A lower bound worked in full for HPCHCHPH with C1–P1 at 2.5 Å, (4e, 4o)

The model geometry is planar C2h, with these bond lengths in Å: C1–P1, C2–P2 1.70; C1–C2 1.43; P1–H1, P2–H4 1.43; C1–H2, C2–H3 1.09. Angles: P1–C1–C2 122°, H2–C1–C2 117°, H1–P1–C1 97°. Dihedrals: P1–C1–C2–P2 180°, H1–P1–C1–C2 180°. From there C1–P1 is set to 2.5 Å, the pieces moving rigidly. H is the Coulomb Hamiltonian of 4 electrons in the 4 natural orbitals of a ¹A′ CASSCF/6-31G solution, with 21 inner orbitals (18 a′, 3 a″) kept full.

Orbitals (Cs labels; main atomic weights):
1 (a′): σ(C1–P1); P1 3p 47%, C1 2p 39%
2 (a″): π(C1–P1); P1 3p 55%, C1 2p 35%
3 (a″): π*(C1–P1); P1 3p 45%, C1 2p 42%
4 (a′): σ*(C1–P1); P1 3p 52%, C1 2p 31%

With E_pq = Σ_σ a†_pσ a_qσ, and leaving out the constant energy of the nuclei and inner orbitals, H = Σ h_pq E_pq + ½ Σ (pq|rs)(E_pq E_rs − δ_qr E_ps). The integrals below, rounded to whole millihartrees (mEh), define this finite model, whose lower bounds say nothing about the continuum. Those not related to them by permutation symmetry are zero.
h₁₁ = −1427, h₂₂ = −1171, h₃₃ = −1123, h₄₄ = −1199, h₁₄ = −105, h₂₃ = 6
(11|11) = 417, (22|22) = 297, (33|33) = 311, (44|44) = 417, (11|22) = 312, (11|33) = 315, (11|44) = 407, (22|33) = 301, (22|44) = 318, (33|44) = 323
(12|12) = 20, (13|13) = 14, (14|14) = 141, (23|23) = 125, (24|24) = 16, (34|34) = 19
(11|14) = 62, (11|23) = −17, (12|13) = −6, (12|24) = 2, (12|34) = −18, (13|24) = −13, (13|34) = 6, (14|22) = 16, (14|23) = −103, (14|33) = 34, (14|44) = 47, (22|23) = 9, (23|33) = −12, (23|44) = −4, (24|34) = −2

Enclose its lowest singlet energy E by a trial state and a certificate short enough to check.

Energy bounds are rounded outwards (lower ones down, upper ones up), and floors on eigenvalues and the certificate's constant are rounded down. Gaps come from the printed energies.

The determinant Φ with occupations |2200⟩ has E₀ = 2h₁₁ + 2h₂₂ + (11|11) + (22|22) + 4(11|22) − 2(12|12) = −3274. These orthogonal functions have its spin:
E₃₂²Φ/2, with coupling to Φ (23|23) = 125, lies −2h₂₂ + 2h₃₃ − (22|22) + (33|33) − 4(11|22) + 4(11|33) + 2(12|12) − 2(13|13) = 134 above it
E₄₁²Φ/2, with coupling to Φ (14|14) = 141, lies −2h₁₁ + 2h₄₄ − (11|11) + (44|44) − 4(11|22) + 4(22|44) + 2(12|12) − 2(24|24) = 488 above it
E₃₁²E₄₂²Φ/4, with coupling to Φ 0
E₃₂E₄₁Φ, with squared norm 4 and coupling to Φ −2(13|24) + 4(14|23) = −386
On Φ and these, H − E₀ has the lower triangle [0; 125, 134; 141, 0, 488; 0, 141, 125, 612; −386, −376, −376, −386, 2246]. The coefficients 1, −0.49, −0.23, 0.17, 0.07 give E ≤ −3274 − 159.2708/1.3415 ≤ −3392.72. Full CI, which is numerically exact, gives E ≤ −3401.406, so the correlation energy E₀ − E is 127.406 mEh.

On 4 electrons, H is a sum over pairs of K = (h + h′)/3 + v, where h and h′ act on the pair's two electrons and v is their repulsion. A singlet has on average 3 singlet and 3 triplet pairs. Each costs at least K's lowest eigenvalue for its spin (the D condition). The normalized pair 11 has 2×(−1427)/3 + 417 = −534.3, and 12 has (−1427 − 1171)/3 + 312 ± 20. Here are K's blocks, as rounded lower triangles, each with a floor on its eigenvalues that was proved by exact elimination.
Singlet 11, 14, 22, 23, 33, 44: [−534.3; 38.2, −327.3; 20.0, 2.8, −483.7; −8.5, −31.0, 15.6, −338.7; 14.0, 8.5, 125.0, −14.1, −437.7; 141.0, 17.0, 16.0, −2.8, 19.0, −382.3] ≥ −621.9
Singlet 12, 13, 24, 34: [−534.0; −21.0, −521.0; −17.0, −121.0, −456.0; −116.0, 5.0, −4.0, −432.0] ≥ −634.2
Triplet 12, 13, 24, 34: [−574.0; −9.0, −549.0; 21.0, 85.0, −488.0; 90.0, 7.0, 0, −470.0] ≥ −639.2
Triplet 14, 23: [−609.3; −5.0, −588.7] ≥ −610.5
So E ≥ −3×634.2 − 3×639.2 = −3820.2, a gap of 329% of the correlation energy.

Holes give the Q condition. The full shell has the Fock elements F₁₁ = −1427 + 417 + 2×312 − 20 + 2×315 − 14 + 2×407 − 141 = 883, F₂₂ = −1171 + 297 + 2×312 − 20 + 2×301 − 125 + 2×318 − 16 = 827, F₃₃ = −1123 + 311 + 2×315 − 14 + 2×301 − 125 + 2×323 − 19 = 908, F₄₄ = −1199 + 417 + 2×407 − 141 + 2×318 − 16 + 2×323 − 19 = 1138, F₁₄ = 96 and F₂₃ = −31, and the energy tr(h + F) = −1164. Its 4 holes have −F for h and the same repulsion, and form 3 singlet and 3 triplet pairs.
Singlet 11, 14, 22, 23, 33, 44: [−171.7; 42.4, −125.7; 20.0, 2.8, −254.3; −8.5, −31.0, 27.3, −152.3; 14.0, 8.5, 125.0, −2.4, −294.3; 141.0, 21.2, 16.0, −2.8, 19.0, −341.7] ≥ −422.9
Singlet 12, 13, 24, 34: [−238.0; −12.7, −268.0; −14.0, −121.0, −321.0; −116.0, 8.0, 4.3, −340.0] ≥ −421.8
Triplet 12, 13, 24, 34: [−278.0; −0.7, −296.0; 18.0, 85.0, −353.0; 90.0, 4.0, 8.3, −378.0] ≥ −431.9
Triplet 14, 23: [−407.7; −5.0, −402.3] ≥ −410.7
So E ≥ −1164 − 3×422.9 − 3×431.9 = −3728.4, a gap of 257%.

Subtracting squares first does better. Let γ_pq = ⟨E_pq⟩ and Γ_pq,rs = Σ_στ ⟨a†_pσ a†_qτ a_sτ a_rσ⟩ = Γ_qp,sr = Γ_rs,pq in a real state, so that ⟨H⟩ = Σ h_pq γ_pq + ½ Σ (pr|qs) Γ_pq,rs. ‖B‖² is ⟨B†B⟩ summed over any spin components, P†_pq = a†_p↑a†_q↓ + a†_q↑a†_p↓ (one term if p = q), and σ_pq = a†_p σ a_q with Pauli's matrices.
s₁ = ‖E₁₄ − 0.65E₂₃ − 0.53E₃₂ + 0.35E₄₁‖² = 0.1225γ₁₁ + 0.2809γ₂₂ + 0.4225γ₃₃ + γ₄₄ + 1.1225Γ₁₄,₄₁ + 0.7034Γ₂₃,₃₂ + 0.7Γ₁₁,₄₄ − 1.515Γ₁₂,₄₃ − 1.671Γ₁₃,₄₂ + 0.689Γ₂₂,₃₃
s₂ = ‖P†₁₁ + 0.67P†₁₄ + 0.3P†₄₄ − 0.09P†₂₃‖² = 2.004 − 1.4489γ₁₁ − 0.0081γ₂₂ − 0.0081γ₃₃ − 0.5389γ₄₄ − 1.742γ₁₄ + 0.5Γ₁₁,₁₁ + 0.4489Γ₁₄,₁₄ + 0.4489Γ₁₄,₄₁ + 0.0081Γ₂₃,₂₃ + 0.0081Γ₂₃,₃₂ + 0.045Γ₄₄,₄₄ + 1.34Γ₁₁,₁₄ − 0.18Γ₁₁,₂₃ + 0.3Γ₁₁,₄₄ − 0.1206Γ₁₄,₂₃ − 0.1206Γ₁₄,₃₂ + 0.402Γ₁₄,₄₄ − 0.054Γ₂₃,₄₄
s₃ = ‖σ₄₄ + 0.98σ₁₁ + 0.57σ₃₃‖² = 2.8812γ₁₁ + 0.9747γ₃₃ + 3γ₄₄ − 2.8812Γ₁₁,₁₁ − 1.1172Γ₁₃,₁₃ − 2.2344Γ₁₃,₃₁ − 1.96Γ₁₄,₁₄ − 3.92Γ₁₄,₄₁ − 0.9747Γ₃₃,₃₃ − 1.14Γ₃₄,₃₄ − 2.28Γ₃₄,₄₃ − 3Γ₄₄,₄₄
s₄ = ‖P†₂₂ + 0.92P†₂₃ + 0.47P†₃₃‖² = 2.9137 − 1.8464γ₂₂ − 1.0673γ₃₃ − 2.7048γ₂₃ + 0.5Γ₂₂,₂₂ + 0.8464Γ₂₃,₂₃ + 0.8464Γ₂₃,₃₂ + 0.11045Γ₃₃,₃₃ + 1.84Γ₂₂,₂₃ + 0.47Γ₂₂,₃₃ + 0.8648Γ₂₃,₃₃
s₅ = ‖P†₁₁ + 0.62P†₂₂ + 0.32P†₄₄ + 0.31P†₃₃‖² = 1.5829 − γ₁₁ − 0.3844γ₂₂ − 0.0961γ₃₃ − 0.1024γ₄₄ + 0.5Γ₁₁,₁₁ + 0.1922Γ₂₂,₂₂ + 0.04805Γ₃₃,₃₃ + 0.0512Γ₄₄,₄₄ + 0.62Γ₁₁,₂₂ + 0.31Γ₁₁,₃₃ + 0.32Γ₁₁,₄₄ + 0.1922Γ₂₂,₃₃ + 0.1984Γ₂₂,₄₄ + 0.0992Γ₃₃,₄₄
s₆ = ‖P†₁₃ − 0.53P†₂₄ − 0.28P†₁₂ + 0.14P†₃₄‖² = 2.7578 − 1.0784γ₁₁ − 0.3593γ₂₂ − 1.0196γ₃₃ − 0.3005γ₄₄ − 0.5768γ₁₄ + 0.7084γ₂₃ + 0.0784Γ₁₂,₁₂ + 0.0784Γ₁₂,₂₁ + Γ₁₃,₁₃ + Γ₁₃,₃₁ + 0.2809Γ₂₄,₂₄ + 0.2809Γ₂₄,₄₂ + 0.0196Γ₃₄,₃₄ + 0.0196Γ₃₄,₄₃ − 0.56Γ₁₂,₁₃ + 0.2968Γ₁₂,₂₄ − 0.56Γ₁₂,₃₁ − 0.0784Γ₁₂,₃₄ + 0.2968Γ₁₂,₄₂ − 0.0784Γ₁₂,₄₃ − 1.06Γ₁₃,₂₄ + 0.28Γ₁₃,₃₄ − 1.06Γ₁₃,₄₂ + 0.28Γ₁₃,₄₃ − 0.1484Γ₂₄,₃₄ − 0.1484Γ₂₄,₄₃
s₇ = ‖E₁₄ − 0.25E₃₂ + 0.24E₄₁ + 0.18E₃₃‖² = 0.0576γ₁₁ + 0.0625γ₂₂ + 0.0324γ₃₃ + γ₄₄ − 0.09γ₂₃ + 1.0576Γ₁₄,₄₁ + 0.0625Γ₂₃,₃₂ + 0.0324Γ₃₃,₃₃ + 0.48Γ₁₁,₄₄ − 0.5Γ₁₂,₄₃ − 0.12Γ₁₃,₄₂ + 0.4464Γ₁₃,₄₃ − 0.09Γ₂₃,₃₃
s₈ = ‖P†₁₂ − 0.32P†₃₄ + 0.25P†₁₃ − 0.14P†₂₄‖² = 2.369 − 1.0625γ₁₁ − 1.0196γ₂₂ − 0.1649γ₃₃ − 0.122γ₄₄ + 0.44γ₁₄ − 0.5896γ₂₃ + Γ₁₂,₁₂ + Γ₁₂,₂₁ + 0.0625Γ₁₃,₁₃ + 0.0625Γ₁₃,₃₁ + 0.0196Γ₂₄,₂₄ + 0.0196Γ₂₄,₄₂ + 0.1024Γ₃₄,₃₄ + 0.1024Γ₃₄,₄₃ + 0.5Γ₁₂,₁₃ − 0.28Γ₁₂,₂₄ + 0.5Γ₁₂,₃₁ − 0.64Γ₁₂,₃₄ − 0.28Γ₁₂,₄₂ − 0.64Γ₁₂,₄₃ − 0.07Γ₁₃,₂₄ − 0.16Γ₁₃,₃₄ − 0.07Γ₁₃,₄₂ − 0.16Γ₁₃,₄₃ + 0.0896Γ₂₄,₃₄ + 0.0896Γ₂₄,₄₃

In ⟨H⟩ − 106.9s₁ − 60.9s₂ − 7.8s₃ − 21s₄ − 27s₅ − 22s₆ − 31s₇ − 7s₈, these coefficients change:
constant: −2.004×60.9 − 2.9137×21 − 1.5829×27 − 2.7578×22 − 2.369×7 ≥ −303.23
γ₁₁: −1427 − 0.1225×106.9 + 1.4489×60.9 − 2.8812×7.8 + 27 + 1.0784×22 − 0.0576×31 + 1.0625×7 ≈ −1317.95
γ₂₂: −1171 − 0.2809×106.9 + 0.0081×60.9 + 1.8464×21 + 0.3844×27 + 0.3593×22 − 0.0625×31 + 1.0196×7 ≈ −1138.28
γ₃₃: −1123 − 0.4225×106.9 + 0.0081×60.9 − 0.9747×7.8 + 1.0673×21 + 0.0961×27 + 1.0196×22 − 0.0324×31 + 0.1649×7 ≈ −1127.69
γ₄₄: −1199 − 106.9 + 0.5389×60.9 − 3×7.8 + 0.1024×27 + 0.3005×22 − 31 + 0.122×7 ≈ −1317.25
γ₁₄: −210 + 1.742×60.9 + 0.5768×22 − 0.44×7 ≈ −94.3
γ₂₃: 12 + 2.7048×21 − 0.7084×22 + 0.09×31 + 0.5896×7 ≈ 60.13
Γ₁₁,₁₁: 208.5 − 0.5×60.9 + 2.8812×7.8 − 0.5×27 ≈ 187.02
Γ₁₂,₁₂: 312 − 0.0784×22 − 7 ≈ 303.28
Γ₁₂,₂₁: 20 − 0.0784×22 − 7 ≈ 11.28
Γ₁₃,₁₃: 315 + 1.1172×7.8 − 22 − 0.0625×7 ≈ 301.28
Γ₁₃,₃₁: 14 + 2.2344×7.8 − 22 − 0.0625×7 ≈ 8.99
Γ₁₄,₁₄: 407 − 0.4489×60.9 + 1.96×7.8 ≈ 394.95
Γ₁₄,₄₁: 141 − 1.1225×106.9 − 0.4489×60.9 + 3.92×7.8 − 1.0576×31 ≈ −8.54
Γ₂₂,₂₂: 148.5 − 0.5×21 − 0.1922×27 ≈ 132.81
Γ₂₃,₂₃: 301 − 0.0081×60.9 − 0.8464×21 ≈ 282.73
Γ₂₃,₃₂: 125 − 0.7034×106.9 − 0.0081×60.9 − 0.8464×21 − 0.0625×31 ≈ 29.6
Γ₂₄,₂₄: 318 − 0.2809×22 − 0.0196×7 ≈ 311.68
Γ₂₄,₄₂: 16 − 0.2809×22 − 0.0196×7 ≈ 9.68
Γ₃₃,₃₃: 155.5 + 0.9747×7.8 − 0.11045×21 − 0.04805×27 − 0.0324×31 ≈ 158.48
Γ₃₄,₃₄: 323 + 1.14×7.8 − 0.0196×22 − 0.1024×7 ≈ 330.74
Γ₃₄,₄₃: 19 + 2.28×7.8 − 0.0196×22 − 0.1024×7 ≈ 35.64
Γ₄₄,₄₄: 208.5 − 0.045×60.9 + 3×7.8 − 0.0512×27 ≈ 227.78
Γ₁₁,₁₄: 124 − 1.34×60.9 ≈ 42.39
Γ₁₁,₂₂: 20 − 0.62×27 = 3.26
Γ₁₁,₂₃: −12 + 0.18×60.9 ≈ −1.04
Γ₁₁,₃₃: 14 − 0.31×27 = 5.63
Γ₁₁,₄₄: 141 − 0.7×106.9 − 0.3×60.9 − 0.32×27 − 0.48×31 = 24.38
Γ₁₂,₁₃: −34 + 0.56×22 − 0.5×7 = −25.18
Γ₁₂,₂₄: 4 − 0.2968×22 + 0.28×7 ≈ −0.57
Γ₁₂,₃₁: −12 + 0.56×22 − 0.5×7 = −3.18
Γ₁₂,₃₄: −26 + 0.0784×22 + 0.64×7 ≈ −19.8
Γ₁₂,₄₂: 32 − 0.2968×22 + 0.28×7 ≈ 27.43
Γ₁₂,₄₃: −206 + 1.515×106.9 + 0.0784×22 + 0.5×31 + 0.64×7 ≈ −22.34
Γ₁₃,₂₄: −36 + 1.06×22 + 0.07×7 = −12.19
Γ₁₃,₃₄: 12 − 0.28×22 + 0.16×7 = 6.96
Γ₁₃,₄₂: −206 + 1.671×106.9 + 1.06×22 + 0.12×31 + 0.07×7 ≈ 0.16
Γ₁₃,₄₃: 68 − 0.28×22 − 0.4464×31 + 0.16×7 ≈ 49.12
Γ₁₄,₂₃: −36 + 0.1206×60.9 ≈ −28.66
Γ₁₄,₃₂: −26 + 0.1206×60.9 ≈ −18.66
Γ₁₄,₄₄: 94 − 0.402×60.9 ≈ 69.52
Γ₂₂,₂₃: 18 − 1.84×21 = −20.64
Γ₂₂,₃₃: 125 − 0.689×106.9 − 0.47×21 − 0.1922×27 ≈ 36.29
Γ₂₂,₄₄: 16 − 0.1984×27 ≈ 10.64
Γ₂₃,₃₃: −24 − 0.8648×21 + 0.09×31 ≈ −39.37
Γ₂₃,₄₄: −4 + 0.054×60.9 ≈ −0.71
Γ₂₄,₃₄: −8 + 0.1484×22 − 0.0896×7 ≈ −5.36
Γ₂₄,₄₃: −4 + 0.1484×22 − 0.0896×7 ≈ −1.36
Γ₃₃,₄₄: 19 − 0.0992×27 ≈ 16.32
Sharing each, unrounded, among its equal moments gives new integrals, and a new K.
Singlet 11, 14, 22, 23, 33, 44: [−504.59; 7.75, −491.99; 3.26, 2.83, −493.23; −0.73, −23.66, −0.42, −442.99; 5.63, 8.49, 36.29, −13.67, −434.83; 24.38, 26.93, 10.64, −0.50, 16.32, −422.61] ≥ −511.40
Singlet 12, 13, 24, 34: [−504.19; −4.16, −504.95; −2.29, −6.02, −497.14; −21.07, 12.32, 6.66, −448.60] ≥ −511.37
Triplet 12, 13, 24, 34: [−526.74; −0.98, −522.93; 1.72, −6.17, −516.51; 1.27, −5.36, 8.02, −519.87] ≥ −527.03
Triplet 14, 23: [−474.91; −5.00, −502.19] ≥ −503.08
So E ≥ −303.23 − 3×511.40 − 3×527.03 = −3418.52, a gap of 13%, and with the short trial state −3418.52 ≤ E ≤ −3392.72.

What each square buys, with the weights optimized afresh each time:
square | E ≥ with those up to it | E ≥ with all but it
s₁ | −3549.3 | −3694
s₂ | −3504.8 | −3495.6
s₃ | −3473.6 | −3458.6
s₄ | −3450.8 | −3452.8
s₅ | −3438.9 | −3440.5
s₆ | −3428.7 | −3428.4
s₇ | −3422.9 | −3428.7
s₈ | −3418.1 | −3422.9

A semidefinite program over all squares of aa, a†a† and a†a (DQG) certifies −3405.91 (a gap of 3.5%, in 0.02 s). Adding T1 and T2′, the sums of two squares of cubic operators whose three-electron terms cancel, gives −3402.020 (a gap of 0.48%, in 0.04 s).